Handy–Bessis bounds for a superconducting island with Josephson energy 2 cos φ − 3 sin φ − 2 cos 2φ − 3 sin 3φ

A superconducting island has H = 4n² + V in units of its charging energy e²/2C, with V = 2 cos φ − 3 sin φ − 2 cos 2φ − 3 sin 3φ. The phase φ has period 2π, and n = −i d/dφ counts Cooper pairs, with no cut-off. V has a local minimum of −7.28 at φ ≈ 2.67; a local minimum of −3.77 at φ ≈ 0.528; a local minimum of 1.87 at φ ≈ −1.70; a local maximum of 2.06 at φ ≈ 1.51; a local maximum of 2.86 at φ ≈ −2.29; a local maximum of 5.72 at φ ≈ −0.716. Bound the lowest level, E₀.

Bounds, including derived ones, are rounded outwards (lower ones down, upper ones up). Widths come from the printed numbers.

The lowest state has no node, so cₜ = ∫ψ cos tφ dφ and sₜ = ∫ψ sin tφ dφ are the moments of a positive measure. For a test function h, (H − E)h = R with
  R = −4h″ + (2 cos φ − 3 sin φ − 2 cos 2φ − 3 sin 3φ − E)h.
At E = E₀, ∫Rψ dφ = 0. Taking h = cos tφ and sin tφ gives
  −cₜ₊₂ + cₜ₊₁ + [4t² − E]cₜ + cₜ₋₁ − cₜ₋₂ − 1.5sₜ₊₃ − 1.5sₜ₊₁ + 1.5sₜ₋₁ + 1.5sₜ₋₃ = 0
  1.5cₜ₊₃ + 1.5cₜ₊₁ − 1.5cₜ₋₁ − 1.5cₜ₋₃ − sₜ₊₂ + sₜ₊₁ + [4t² − E]sₜ + sₜ₋₁ − sₜ₋₂ = 0
With c₀ = 1, in terms of E, c₁, s₁, c₂, s₂ and c₃,
  s₃ = (−E + 2c₁ − 3s₁ − 2c₂)/3
  c₄ = (9 − 2E + 4c₁ − 36s₁ + 6Es₁ − 4c₂ − 6s₂)/9
  s₄ = (2 + 6c₁ − 2Ec₁ + 2c₂ − 6s₂ − 2c₃)/3
  c₅ = (4 + 2E + 26c₁ − 4Ec₁ + 8c₂ − 108s₂ + 6Es₂ − 13c₃)/9
  s₅ = (−36 + 13E − 8c₁ + 99s₁ − 12Es₁ + 314c₂ − 18Ec₂ + 12s₂ + 18c₃)/27

Their Toeplitz matrix must be positive. Where that fails, some h has R > 0, which the integral above forbids at E₀. At E = −3,
  h = 2000 − 500 cos φ + 700 sin φ + 300 cos 2φ − 100 sin 2φ − cos 3φ + 200 sin 3φ
  h″ = 500 cos φ − 700 sin φ − 1200 cos 2φ + 400 sin 2φ + 9 cos 3φ − 1800 sin 3φ
  R = 3850 + 1601 cos φ − 700 sin φ + 899 cos 2φ + 498.5 sin 2φ + 611 cos 3φ + 550 sin 3φ + 1049 cos 4φ + 1051.5 sin 4φ − 149 cos 5φ − 650 sin 5φ + 300 cos 6φ + 1.5 sin 6φ
R is positive, with minimum 480 at φ ≈ 2.64. As h > 0 too, the local energy E + R/h exceeds E, and E₀ > −3 (Barta).
The table has the best bounds found as more moments are used, each with an exactly checked h. Diagonalization guides the search for E. The interval's width is relative to the first excitation energy, E₁ − E₀ ≈ 4.36.

moments up to | matrix size | E₀ | width | seconds
harmonic 4 | 5 | [−5.7, 3.0] | 2.0 | 0.02
harmonic 6 | 7 | [−2.6, −0.3] | 0.53 | 0.02
harmonic 8 | 9 | [−1.75, −1.47] | 0.064 | 0.03
harmonic 10 | 11 | [−1.614, −1.602] | 0.0028 | 0.05
harmonic 12 | 13 | [−1.60795, −1.60756] | 8.9×10⁻⁵ | 0.07
harmonic 14 | 15 | [−1.607761, −1.607746] | 3.4×10⁻⁶ | 0.1
harmonic 16 | 17 | [−1.60775363, −1.60775338] | 5.7×10⁻⁸ | 0.2

Perturbation theory about the free island multiplies its lowest state by 1 + h₁ + h₂ + …, with
  h₁ = (−12 cos φ + 18 sin φ + 3 cos 2φ + 2 sin 3φ)/24
Its partial sums, of the terms as rounded, compare with the best bounds on E₀ as follows.

order | energy term | sum | (sum − nearer bound)/(E₁ − E₀)
0 and 1 | 0 | 0 | 0.37
2 | −1.875 | −1.8750 | −0.061
3 | 1/64 ≈ 0.0156 | −1.8594 | −0.058
4 | ≈ 0.4628 | −1.3966 | 0.048
5 | ≈ −0.1314 | −1.5280 | 0.018
6 | ≈ −0.2711 | −1.7991 | −0.044

Let E* be the lowest level for V = cos φ − 3 sin φ − 2 cos 2φ − 3 sin 3φ. With test functions h,
  R = −4h″ + (cos φ − 3 sin φ − 2 cos 2φ − 3 sin 3φ − E)h
  −cₜ₊₂ + 0.5cₜ₊₁ + [4t² − E]cₜ + 0.5cₜ₋₁ − cₜ₋₂ − 1.5sₜ₊₃ − 1.5sₜ₊₁ + 1.5sₜ₋₁ + 1.5sₜ₋₃ = 0
  1.5cₜ₊₃ + 1.5cₜ₊₁ − 1.5cₜ₋₁ − 1.5cₜ₋₃ − sₜ₊₂ + 0.5sₜ₊₁ + [4t² − E]sₜ + 0.5sₜ₋₁ − sₜ₋₂ = 0
  s₃ = (−E + c₁ − 3s₁ − 2c₂)/3
  c₄ = (9 − 2E + 2c₁ − 36s₁ + 6Es₁ − 4c₂ − 3s₂)/9
  s₄ = (1 + 6c₁ − 2Ec₁ + c₂ − 6s₂ − 2c₃)/3
At E = −2.2,
  h = 3000 − 400 cos φ + 1000 sin φ + 400 cos 2φ − 100 sin 2φ − cos 3φ + 300 sin 3φ
  h″ = 400 cos φ − 1000 sin φ − 1600 cos 2φ + 400 sin 2φ + 9 cos 3φ − 2700 sin 3φ
  R = 4050 + 1421 cos φ − 2150 sin φ + 629.5 cos 2φ + 28.5 sin 2φ + 411.8 cos 3φ + 810 sin 3φ + 1549.5 cos 4φ + 851.5 sin 4φ − 149 cos 5φ − 900 sin 5φ + 450 cos 6φ + 1.5 sin 6φ
R is positive, with minimum 290 at φ ≈ 2.59. Also h > 0, so E* > −2.2.
Moments up to harmonic 16 put E* in [−1.20388301, −1.20388277], and E* − E₀ in [0.40387037, 0.40387086].